Keeping one direction of a positive remainder for a linear-plus-cubic potential in two dimensions

A particle in two dimensions has H = −∇² + V with V = 4r³ + 4r (ħ²/2m = 1). E₀ is its lowest energy with angular momentum ℓ = 2. Compare V with a solvable potential, then improve that bound by the Cauchy–Schwarz inequality.

Bounds are rounded outwards (lower ones down, upper ones up). Percentages come from the rounded numbers as printed.

Writing ψ = r²e^(2iθ)f(r) makes f a radial function in 6 dimensions, with ∇²f = f″ + 5f′/r and weight r⁵.

With the Coulomb potential V₀ = −15/r, H₀ has levels eₙ = −225/(2n + 5)². It has φ = e^(−3r) at energy e₀ = −9 and a gap Δ = 216/49 above it. The remainder P = V − V₀ − 22 is nonnegative,
  r(V − V₀ − 22) = 4r⁴ + 4r² − 22r + 15 = (r − 1)²(4r² + 8r + 15) + r² ≥ 0
and dropping it gives E₀ ≥ −9 + 22 = 13.

Keep instead P ≥ |Pφ⟩⟨Pφ|/⟨P⟩ and H₀ ≥ e₀ + Δ(1 − |φ⟩⟨φ|). Their sum exceeds e₀ by at least the lower eigenvalue δ of a 2 × 2 matrix on the span of φ and Pφ, with trace Δ + ⟨P²⟩/⟨P⟩ and determinant Δ⟨P⟩. Averaging over the normalized φ², ⟨rⁿ⁺¹⟩/⟨rⁿ⟩ = (n + 6)/6, so ⟨1/r²⟩ = 9/5, ⟨1/r⟩ = 6/5, ⟨r⟩ = 1, ⟨r²⟩ = 7/6, ⟨r³⟩ = 14/9, ⟨r⁴⟩ = 7/3 and ⟨r⁶⟩ = 385/54. Then
  ⟨P⟩ = ⟨4r³ + 4r − 22 + 15/r⟩ = 56/9 + 4 − 22 + 18 = 56/9
  ⟨P²⟩ = ⟨16r⁶ + 32r⁴ − 176r³ + 136r² − 176r + 604 − 660/r + 225/r²⟩ = 3080/27 + 224/3 − 2464/9 + 476/3 − 176 + 604 − 792 + 405 = 3095/27
  trace = 216/49 + (3095/27)/(56/9) = 26849/1176 and determinant = 192/7
so E₀ ≥ 13 + δ = 13 + 26849/2352 − √((26849/2352)² − 192/7) > 14.27. From above, φ itself gives E₀ ≤ 13 + 56/9 = 173/9 < 19.23.

The state f = e^(−a²r²/2) has ⟨rⁿ⁺²⟩/⟨rⁿ⟩ = (n + 6)/(2a²) and ⟨r⟩ = 15√π/(16a), and kinetic energy 3a². So ⟨H⟩ = 3a² + 105√π/(8a³) + 15√π/(4a), which has a minimum near a = 1.72, and a = 5/3 gives E₀ ≤ 25/3 + 567√π/200 + 9√π/4 < 17.35.

So 14.27 ≤ E₀ ≤ 17.35, a gap of 18% of the height above the bottom of the well. Numerically (uncertified) E₀ ≈ 17.301. On the same scale the lower bounds 13.00 and 14.27 miss it by 25% and 18%, and the upper bounds 19.23 and 17.35 by 11% and 0.28%. The projection recovers 30% of what dropping P lost. Temple's inequality can't use this φ and this gap, because ⟨P⟩ ≥ Δ.